Ground-state bootstrap of a loop of three Josephson junctions

Superconducting islands 1 and 2 and the ground, 0, are joined by the junctions 1–0 (two pairs at a time), 1–2 (flux phase π) and 2–0. A junction of the default area, 1, has capacitance C and Josephson energy 4, in units of e²/2C. H = 4nᵀc⁻¹n + V, where c is the capacitance matrix in units of C, nⱼ = −i ∂/∂φⱼ counts Cooper pairs, with no cut-off, and
  V = −4 cos φ₂ − 4 cos 2φ₁ + 4 cos(φ₁ − φ₂).
Bound the ground energy E₀ on both sides.

Bounds, including derived ones, are rounded outwards (lower ones down, upper ones up). Gaps and growth factors come from the printed numbers.

Here c = [2, −1; −1, 2], so the charging energy is (8n₁² + 8n₁n₂ + 8n₂²)/3. The ground state is invariant under (φ₁, φ₂) → (−φ₁, −φ₂). For an angle θ, write i[H, θ] = 2κm with [θ, m] = i, and V′ = i[m, V]. The stationarity of m sin tθ is the recursion 2κt⟨m cos tθ m⟩ = ⟨V′ sin tθ⟩ − ½κt³⟨cos tθ⟩. For instance, at t = 1:
  θ = 2φ₁: κ = 32/3, m = 0.5n₁ + 0.25n₂, V′ = sin φ₂ + 4 sin 2φ₁ − sin(φ₁ − φ₂)
    ⟨m cos θ m⟩ = (12 − 32⟨cos 2φ₁⟩ − 3⟨cos(φ₁ + φ₂)⟩ − 3⟨cos(2φ₁ + φ₂)⟩ + 3⟨cos(2φ₁ − φ₂)⟩ − 12⟨cos 4φ₁⟩ + 3⟨cos(3φ₁ − φ₂)⟩)/128
  θ = φ₁ − φ₂: κ = 8/3, m = 0.5n₁ − 0.5n₂, V′ = −2 sin φ₂ + 4 sin 2φ₁ − 4 sin(φ₁ − φ₂)
    ⟨m cos θ m⟩ = (−6 + 3⟨cos φ₁⟩ + 6⟨cos(φ₁ + φ₂)⟩ − 4⟨cos(φ₁ − φ₂)⟩ − 3⟨cos(φ₁ − 2φ₂)⟩ − 6⟨cos(3φ₁ − φ₂)⟩ + 6⟨cos(2φ₁ − 2φ₂)⟩)/16
  θ = φ₂: κ = 8/3, m = 0.5n₁ + n₂, V′ = 4 sin φ₂ + 4 sin 2φ₁ + 2 sin(φ₁ − φ₂)
    ⟨m cos θ m⟩ = (6 − 3⟨cos φ₁⟩ − 4⟨cos φ₂⟩ − 6⟨cos 2φ₂⟩ − 6⟨cos(2φ₁ + φ₂)⟩ + 6⟨cos(2φ₁ − φ₂)⟩ + 3⟨cos(φ₁ − 2φ₂)⟩)/16

For a real periodic F, H is the local energy ε = (H exp F)/exp F plus a positive form in the operators ∂ⱼ − ∂ⱼF. Take
  F = 0.6 cos φ₂ + 0.3 cos 2φ₁ − 0.6 cos(φ₁ − φ₂)
  ∂₁F = −0.6 sin 2φ₁ + 0.6 sin(φ₁ − φ₂)
  ∂₂F = −0.6 sin φ₂ − 0.6 sin(φ₁ − φ₂)
  ε = −1.44 + 0.48 cos φ₁ − 2.4 cos φ₂ − 0.8 cos 2φ₁ + 0.48 cos(φ₁ + φ₂) + 2.4 cos(φ₁ − φ₂) + 0.48 cos 2φ₂ + 0.48 cos(2φ₁ + φ₂) − 0.48 cos(2φ₁ − φ₂) − 0.48 cos(φ₁ − 2φ₂) + 0.48 cos 4φ₁ − 0.48 cos(3φ₁ − φ₂) + 0.48 cos(2φ₁ − 2φ₂)
A sum of squares proves ε ≥ −6.4, so E₀ ≥ −6.4. With more harmonics,
  F = −0.61 cos φ₁ + 0.63 cos φ₂ + 0.19 cos 2φ₁ − 0.81 cos(φ₁ − φ₂) − 0.01 cos(2φ₁ + φ₂) − 0.02 cos(2φ₁ − φ₂) − 0.01 cos 4φ₁ − 0.04 cos(2φ₁ − 2φ₂)
  ε = (−15794 − 2947 cos φ₁ − 21971 cos φ₂ − 10523 cos 2φ₁ − 1070 cos(φ₁ + φ₂) + 15981 cos(φ₁ − φ₂) + 4261 cos 2φ₂ − 5043 cos 3φ₁ + 970 cos(2φ₁ + φ₂) + 1831 cos(2φ₁ − φ₂) − 81 cos(φ₁ + 2φ₂) − 5591 cos(φ₁ − 2φ₂) − 8 cos 3φ₂ − 1744 cos 4φ₁ − 19 cos(3φ₁ + φ₂) − 2712 cos(3φ₁ − φ₂) − 284 cos(2φ₁ + 2φ₂) + 3361 cos(2φ₁ − 2φ₂) + 488 cos 5φ₁ − 442 cos(4φ₁ + φ₂) + 32 cos(4φ₁ − φ₂) + 974 cos(3φ₁ − 2φ₂) − 504 cos(2φ₁ − 3φ₂) − 304 cos 6φ₁ + 324 cos(5φ₁ − φ₂) + 7 cos(4φ₁ + 2φ₂) − 292 cos(4φ₁ − 2φ₂) + 1296 cos(3φ₁ − 3φ₂) + 20 cos(6φ₁ + φ₂) + 24 cos(6φ₁ − φ₂) + 48 cos(4φ₁ − 3φ₂) + 16 cos 8φ₁ + 32 cos(6φ₁ − 2φ₂) + 64 cos(4φ₁ − 4φ₂))/7500
Now ε ≥ −5.71, so E₀ ≥ −5.71.

At level L, an operator O combines products of up to L of V's exponentials, and of up to L − 1 with one nⱼ. Every state has ⟨O†O⟩ ≥ 0, and the ground state is stationary and has ⟨O†[H, O]⟩ ≥ 0 too. The least and greatest ⟨H⟩ that they allow bound E₀, by exactly checked semidefinite duals. The gap is from the lower bound to the best trial energy, relative to the energy gained from V, −E₀ ≈ 5.18.

L | operators | lower, from ⟨O†O⟩ alone | lower | upper | gap | seconds
1 | 9 | −6.29 | −5.93 | none | 0.15 | 0.08
2 | 39 | −5.197 | −5.1851 | −0.22 | 0.0014 | 0.7
3 | 103 | −5.1802 | −5.177726 | −2.97 | 1.8×10⁻⁵ | 14

Trial states give E₀ ≤ −4.54 (a product state) and E₀ ≤ −5.177631 (all |nⱼ| ≤ 15). With constraints left out at level 2:

restriction | lower | distance from the best trial energy grows by
no exponential multiplies an nⱼ | −5.243 | ×8.8
no product of two exponentials | −5.29 | ×15
no new operator uses 2φ₁ | −5.233 | ×7.4
no new operator uses φ₁ − φ₂ | −5.29 | ×15
no new operator uses φ₂ | −5.29 | ×15

The constraints bound other means too. The last two columns are uncertified.

mean of | certified at level 2, with ⟨H⟩ ≤ the trial energy | an optimum of ⟨O†O⟩ ≥ 0 at level 1 | product state
cos 2φ₁ | [0.4543, 0.4643] | 0.53 | 0.49
cos(φ₁ − φ₂) | [−0.777, −0.763] | −0.77 | −0.64
cos φ₂ | [0.763, 0.777] | 0.77 | 0.78
n₁² | [0.737, 0.773] | 0.51 | 0.65
n₁n₂ | [−0.316, −0.299] | −0.24 | 0 within 10⁻⁴
n₂² | [0.605, 0.625] | 0.48 | 0.51

O = −sin φ₂ − sin(φ₁ − φ₂) has zero mean, ⟨O[H, O]⟩ ≤ 5.332 and ⟨O²⟩ ≥ 0.982, so E₁ − E₀ ≤ 5.430 (diagonalization gives 4.744). Second-order perturbation theory gives −6.75, which is provably too low. The harmonic approximation min V + ½Σω, with min V ≈ −12 and ω ≈ 5.66, 9.80, gives −4.27, which is provably too high.